Band bottom of a rectangular array of quantum dots with plane group p2mm

A particle in the infinite continuum has H = −∇²/(4π²) + V. The cell is spanned by perpendicular vectors of lengths 1 and 0.8. With centres in fractional coordinates, V = −6 in discs of radius 0.12 centred at (0.15, 0.3), (0.15, 0.7), (0.85, 0.3) and (0.85, 0.7); V = −3 in a disc of radius 0.08 centred at (1/2, 1/2); and V = 0 elsewhere. Bound its least energy E₀.

Bounds are rounded outwards (lower ones down, upper ones up), and each term in a sum's upper bound is rounded up. Percentage widths come from the printed numbers.

The discs fill f = 4×π×0.12²/0.8 ≈ 0.2262 and π×0.08²/0.8 ≈ 0.02513 of the cell. So ⟨V⟩ ≈ −1.433, its variance is σ² ≈ 6.317, and −6 ≤ E₀ ≤ −1.43. Wave vectors are listed in the reciprocal basis, so exp(2πi G·r) is periodic for integers G = (h, j), and |G|² = h² + 1.5625j². The ground state is periodic, and every wave but the constant has kinetic energy t = |G|² ≥ 1. Temple's bound fails, since 1 − 6 doesn't exceed ⟨V⟩. Capping all those t at 1 lowers H to 1 + V minus the projector on the constant. So E is a lower bound if 1 + V − E is positive, with harmonic mean at least 1. At E = −5.26 that mean is 1/(0.2262/0.26 + 0.02513/3.26 + 0.74867/6.26) ≈ 1.003.

The Fourier coefficients are V(G) = Σ V f F S, where F = 2J₁(x)/x at x = 2π|G| × radius, and S is the mean of exp(−2πi G·r) over the centres. Let w sum |V(G)|² over a set of equivalent G, so that by Parseval the w total σ². Off the constant, H ≥ t − 6, so by the Schur complement any E below −5 with Σ w/(t − 6 − E) ≤ ⟨V⟩ − E is a lower bound. Try E = −5.33, with F and w calculated from unrounded values:

G | count | t | x | F | S | w | w/(t − 0.67) ≤
(1, 0) | 2 | 1 | 0.75, 0.50 | 0.931, 0.969 | 0.588, −1 | 0.8960 | 2.716
(0, 1) | 2 | 1.5625 | 0.94, 0.63 | 0.893, 0.951 | −0.309, −1 | 0.3983 | 0.447
(1, 1) | 4 | 2.5625 | 1.21, 0.80 | 0.829, 0.921 | −0.182, 1 | 0.0727 | 0.039
(2, 0) | 2 | 4 | 1.51, 1.01 | 0.741, 0.879 | −0.309, 1 | 0.1197 | 0.036
(2, 1) | 4 | 5.5625 | 1.78, 1.19 | 0.654, 0.834 | 0.095, −1 | 0.00190 | 0.001
(0, 2) | 2 | 6.25 | 1.88, 1.26 | 0.617, 0.815 | −0.809, 1 | 0.7588 | 0.136
(1, 2) | 4 | 7.25 | 2.03, 1.35 | 0.566, 0.788 | −0.476, −1 | 0.7216 | 0.110
(3, 0) | 2 | 9 | 2.26, 1.51 | 0.483, 0.741 | −0.951, −1 | 0.9235 | 0.111

The remaining 2.425, or 38% of σ², has t ≥ 10.25 and adds at most 0.254. The total, 3.850, is under ⟨V⟩ − E ≥ 3.897, so E₀ ≥ −5.33, which is worse than −5.26.

Now keep all waves below t = Λ, and write [g] for a function's matrix in them. Schur's bound subtracts ([V²] − [V]²)/(Λ − 6 − E) from [V]. Capping the kinetic energy at Λ replaces [V] by [1/(Λ + V − E)]⁻¹ − Λ + E, since a positive g is at least [1/g]⁻¹. Either way, E is a lower bound if t plus that matrix has no eigenvalue below E.

waves | Λ | Ritz (upper) | Schur | capped | width/(⟨V⟩ − E₀) | time
1 | 1 | −1.43 | −6.30 | −5.26 | 258% | 3 ms
9 | 4 | −2.19 | −5.04 | −4.02 | 123% | 4 ms
23 | 10.25 | −2.69 | −3.44 | −3.20 | 34% | 4 ms
71 | 29 | −2.894 | −2.981 | −2.974 | 5.4% | 9 ms
199 | 80.6 | −2.915 | −2.932 | −2.931 | 1.1% | 46 ms
603 | 239 | −2.9187 | −2.9222 | −2.9221 | 0.23% | 0.97 s

So −2.9221 ≤ E₀ ≤ −2.9187. The table's percentages take ⟨V⟩ − E₀ as 1.4857. From 71 waves on, the width falls about as Λ^−1.5. The Ritz state has kinetic energy 1.1, and 66% and 0.11% of its weight in the two sets of discs, which fill 23% and 2.5%.

Second-order perturbation theory has Σw/t ≈ 0.896 + 0.255 + 0.028 + 0.030 + 0.0003 + 0.121 + 0.100 + 0.103, plus at most 0.237. Its energy, in [−3.21, −2.96], is provably too low.

At other strengths:

V scaled by | ⟨V⟩ | capped, one wave | E₀ from 199 waves
−1 | 1.43 | 0.22 | [0.593, 0.597]
0.25 | −0.36 | −0.89 | [−0.468, −0.466]
1 | −1.43 | −5.26 | [−2.931, −2.915]
4 | −5.73 | −23.24 | [−18.14, −18.01]